The 2pσ level of SiF²²⁺ at R = 0.3 bohr

An electron in ℝ³ has H = −½Δ − 14/r_A − 9/r_B in atomic units, with A and B fixed 0.3 apart. In ξ = (r_A+r_B)/0.3 and η = (r_B−r_A)/0.3, 2pσ has axial angular momentum m = 0, no node in ξ and one node in η. We enclose the 2pσ eigenvalue E.

Bounds are rounded outwards (lower ones down, upper ones up). Gaps and percentages come from the printed numbers, unless stated otherwise.

At R = 0 the level is the 2p state of charge 23, at −529/8. 1sσ and 2pσ never cross, so at large R they end at −98 (n = 1 on A) and −81/2 (n = 1 on B), 2pσ with parabolic numbers n₁ = 0, n₂ = 0.

With E = −(200/9)p², 2r_Ar_B(H−E) splits into
X = −∂(ξ²−1)∂ + p²(ξ²−1) − 6.9ξ on ξ > 1 and Y = −∂(1−η²)∂ + p²(1−η²) − 1.5η on |η| < 1.
Let α be X's lowest eigenvalue, and β Y's second. Both grow with p, and they cancel at the p of 2pσ. So any p and λ with α ≥ λ ≥ −β prove E ≥ −(200/9)p², and the reverse inequalities prove the reverse.

For a lower bound take p = 1.94 and λ = −3.9, and put ν = 6.9/2p = 345/194 and x = 3.88(ξ−1). Expand in Laguerre functions, f = e^(−x/2) Σ cₖLₖ(x). X is the diagonal 7.76(k+1/2) − ν(ν−1) − 6.9, plus D†D with D = x d/dx + x/2 − 151/194. D†D is a sum of squares that link neighbouring k. Dropping the squares that reach k ≥ 2 can only lower X + 3.9. It leaves a diagonal tail ≥ 15.0 and this form, exact in the proof and rounded here:
−0.5042c₀² + 7.256c₁² + (0.7784c₀ + c₁)².
Gaussian elimination, here and below on the exact form, gives the pivots 0.102 (c₀), 2.30 (c₁). Each negative one counts an eigenvalue under λ, and with no negative pivot, α ≥ −3.9.

On series Σ (2l+1)uₗPₗ(η) of Legendre polynomials, Y − 3.9 has the form Σ [(2l+1)(l²+l−5.4)uₗ² + 1.5(l+1)(uₗ−uₗ₊₁)² + 3.7636(l+1)(l+2)(uₗ−uₗ₊₂)²/(2l+3)]. Dropping the squares that reach l ≥ 5 leaves a tail ≥ 24.6 and this symmetric 5×5 band matrix:
l | diagonal | to l+1 | to l+2 | pivot
0 | −1.391 | −1.5 | −2.509 | −1.39
1 | −1.184 | −3 | −4.516 | 0.434
2 | 19.46 | −4.5 | −6.452 | 23.8
3 | 61.22 | −6 | – | 11.8
4 | 143.9 | – | – | 137
With one negative pivot, β ≥ 3.9 and E ≥ −(200/9)(1.94)² ≥ −83.7.

For an upper bound keep every square, but set the coefficients with k ≥ 2 or l ≥ 5 to zero, which can only raise α and β. At p = 1.92, λ = −3.9 and ν = 115/64, X + 3.9 gives
−0.5919c₀² + 7.088c₁² + (0.7969c₀ + c₁)² + (−0.2031c₁)²,
which is about −0.91 at (c₀, c₁) = (7, −1), so α < −3.9. Y − 3.9 gives Σ [(2l+1)(l²+l−5.4)uₗ² + 1.5(l+1)(uₗ−uₗ₊₁)² + 3.6864(l+1)(l+2)(uₗ−uₗ₊₂)²/(2l+3)]:
l | diagonal | to l+1 | to l+2 | pivot
0 | −1.442 | −1.5 | −2.458 | −1.44
1 | −1.276 | −3 | −4.424 | 0.284
2 | 19.28 | −4.5 | −6.320 | 22.8
3 | 69.32 | −6 | – | −5.43
4 | 161.3 | – | – | 175
With 2 negative pivots, β < 3.9 and E < −81.9.

Keeping N Laguerre and L Legendre terms, and tuning p, gives these bounds on E. The spreads are the distances between the two bounds on α, and on β, at the true p.
N | L | α spread | β spread | lower | upper | gap/(−E) | time
0 | 0 | – | – | −233 | none | – | 5 ms
2 | 3 | 0.0004 | 0.9 | −101 | −81 | 24% | 7 ms
2 | 5 | 0.0004 | 0.01 | −82.81 | −82.62 | 0.23% | 7 ms
2 | 7 | 0.0004 | 1×10⁻⁵ | −82.6362 | −82.6287 | 0.0091% | 7 ms
3 | 7 | 6×10⁻⁶ | 1×10⁻⁵ | −82.63050 | −82.63019 | 0.00038% | 8 ms
4 | 9 | 2×10⁻⁷ | 3×10⁻⁹ | −82.6302276 | −82.6302234 | 5.1×10⁻⁶% | 6 ms
The first row, with no squares, solves 2p + 3.45/p − 11.9025/p² = 6.4. With long cuts but one whole group of squares omitted, the bound is −144 without p²(1−η²) (74% too low), −128 without 1.5(1−η) (55% too low) and −90.7 without D†D (9.8% too low).

Uncertified, the eigenfunctions of X and Y for 2pσ have ⟨ξ⟩ = 1.313, ⟨ξ²⟩ = 1.819, ⟨η⟩ = −0.486 and ⟨η²⟩ = 0.550. So ⟨1/r_A⟩ = (20/3)(1.313 − 0.486)/(1.819 − 0.550) = 4.34, ⟨1/r_B⟩ = (20/3)(1.313 + 0.486)/(1.819 − 0.550) = 9.45. Their unrounded values give ⟨−½Δ⟩ = 63.3 and, by the virial theorem, dE/dR = 64.

Changing the number of η nodes from 1, cuts that reach a gap of 0.01% before rounding give:
level | ξ, η nodes | p | N | L | E
1sσ | 0, 0 | 2.4 | 3 | 7 | [−128.98, −128.97]
2pσ | 0, 1 | 1.9 | 2 | 6 | [−82.637, −82.628]
3dσ | 0, 2 | 1.3 | 3 | 7 | [−35.496, −35.494]
4fσ | 0, 3 | 0.88 | 4 | 7 | [−17.199, −17.198]
5gσ | 0, 4 | 0.69 | 5 | 7 | [−10.724, −10.723]